Quantum bond vibrations in a C₁₄H₁₀²⁻ skeleton with two five-membered rings and one seven-membered ring

In a Su–Schrieffer–Heeger model without Coulomb terms, 16 π electrons in all, each of spin ½, move on 14 carbon atoms, bonded along 1–2–3–4–5–6–7–8–4, 3–14–13–5, 6–9–10–11–12–13. The one-electron matrix h has −t on each of the 16 bonds, and each t is the coordinate of its own untruncated oscillator, with the potential (t − 1)²/κ and the quantum ω. In units of an unstrained bond's hopping, κ = 0.5 and ω = 0.1. Enclose the ground energy E, counted from the free oscillators' zero-point energy.

Bounds are rounded outwards (lower ones down, upper ones up), and both terms of a bond's energy are rounded so as to lower it. The tables' gaps come from the printed numbers.

At t = 1, det(x + h) = x¹⁴ − 16x¹² + 97x¹⁰ − 4x⁹ − 282x⁸ + 28x⁷ + 406x⁶ − 62x⁵ − 270x⁴ + 48x³ + 70x² − 10x − 5. The occupied Hückel levels are −2.521, −1.830, −1.693, −1.324, −0.930, −0.651, −0.465, 0.240, which before rounding give −18.350. A Lewis structure that doubles 1–2, 3–14, 4–8, 5–13, 6–7, 9–10, at t = 1.5, gives E ≤ −6·2.5 = −15.

At any geometry the electrons' energy is at least −tr|X| + 2μ, with X = h − μ, and tr|X| ≤ tr(A + XA⁻¹X)/2 for every matrix A > 0. That is quadratic in the t's, so H lies above a set of softened harmonic oscillators. For μ = 0 and a diagonal A, each atom adds −A/2. A bond gains −ct², with c the mean of 1/A on its two atoms, and its ground energy is −c/(1 − κc) + (ω/2)(√(1 − κc) − 1).
A = 2, as in McClelland's bound, gives E ≥ −14·1 − 16(0.6667 + 0.0067) = −24.7744. Better, take A = 1.4 on the one atom with one bond, 1.9 on the eight atoms with two bonds and 2.3 on the five atoms with three bonds:
one bond of type 1–2: c = 165/266, 1 − κc = 367/532, energy −0.8992 − 0.0085
four bonds of type 2–2: c = 10/19, 1 − κc = 14/19, energy −0.7143 − 0.0071
seven bonds of type 2–3: c = 210/437, 1 − κc = 332/437, energy −0.6326 − 0.0065
four bonds of type 3–3: c = 10/23, 1 − κc = 18/23, energy −0.5556 − 0.0058
So E ≥ −(1·1.4 + 8·1.9 + 5·2.3)/2 − 1·0.9077 − 4·0.7214 − 7·0.6391 − 4·0.5614 = −24.5626.

From above, relaxing the bonds to t = 1 + κp, with p the bond order, moves the levels to −3.19, −2.35, −2.20, −1.74, −1.19, −0.90, −0.64, 0.24, at an elastic cost of 2.820. From the unrounded levels, that determinant gives E ≤ −21.141, and mixing in states with one phonon and one electron–hole pair gives E ≤ −21.185 (20 ms). The unrounded levels' HOMO–LUMO gap goes from 0.346 to 0.637. The tables give upper minus lower bound relative to the upper bound's gain over Hückel, here 2.835. The choice A = |X|, with μ at the Fermi level, makes the inequality exact at one geometry. At the relaxed one its diagonal is 1.34, 1.80, 1.98, 2.07, 2.01, 2.00, 1.77, 1.70, 1.66, 1.70, 1.70, 1.66, 2.00, 1.70. The first two rows are worked above, and each later bound is a separate certificate with a full matrix A.
A | E ≥ | gap
a number | −24.7744 | 127%
by number of bonds | −24.5626 | 119%
|X| with every t ≈ 1.29 | no bound: the oscillators are unstable | undefined
|X| at the relaxed geometry | −21.363 | 6.3%
optimized (20 ms) | −21.353 | 5.9%

At the relaxed geometry the comparison potential touches the true one and is convex, so for classical nuclei that geometry is the global minimum (to 10⁻⁶ in energy). The optimized A leaves frequencies of 0.51, 0.59, 0.65, 0.67, 0.69, 0.71, 0.73, 0.74, 0.78, 0.80, 0.82, 0.83, 0.84, 0.85, 0.86, 0.88 times ω. Against the determinant it loses 0.212, 4.1% of that in the potential's minimum and 95.9% in zero-point energy, while the phonon admixture gains 0.044. Uncertified:
bonds | Hückel p | relaxed t | mean t in the lower bound
1–2 | 0.81 | 1.43 | 1.43
2–3 | 0.51 | 1.23 | 1.23
3–4 | 0.44 | 1.22 | 1.22
3–14 | 0.54 | 1.28 | 1.28
4–5 | 0.59 | 1.30 | 1.29
4–8 | 0.53 | 1.26 | 1.26
5–6 | 0.47 | 1.24 | 1.24
5–13 | 0.45 | 1.22 | 1.22
6–7 | 0.60 | 1.30 | 1.30
6–9 | 0.45 | 1.20 | 1.21
7–8 | 0.65 | 1.33 | 1.33
9–10 | 0.79 | 1.42 | 1.39
10–11 | 0.46 | 1.19 | 1.22
11–12 | 0.80 | 1.42 | 1.40
12–13 | 0.43 | 1.19 | 1.20
13–14 | 0.65 | 1.33 | 1.32

one change | range of relaxed t | E ≥, relaxed A | E ≥, optimized A | E ≤ | gap
ω = 0.03 | as above | −21.208 | −21.207 | −21.155 | 1.9%
ω = 0.3 | as above | −21.804 | −21.733 | −21.259 | 16%
ω = 0.5 | as above | −22.246 | −22.079 | −21.320 | 26%
ω = 1 | as above | −23.350 | −22.861 | −21.440 | 46%
κ = 0.1 | 1.04 to 1.08 | −18.957 | −18.956 | −18.914 | 7.4%
κ = 0.2 | 1.08 to 1.17 | −19.562 | −19.559 | −19.480 | 7.0%
κ = 0.3 | 1.12 to 1.25 | −20.163 | −20.158 | −20.047 | 6.5%
κ = 1.2 | 1.37 to 2.08 | unstable | −25.538 | −25.212 | 4.8%
κ = 1.5 | 1.42 to 2.36 | unstable | −27.352 | −26.956 | 4.6%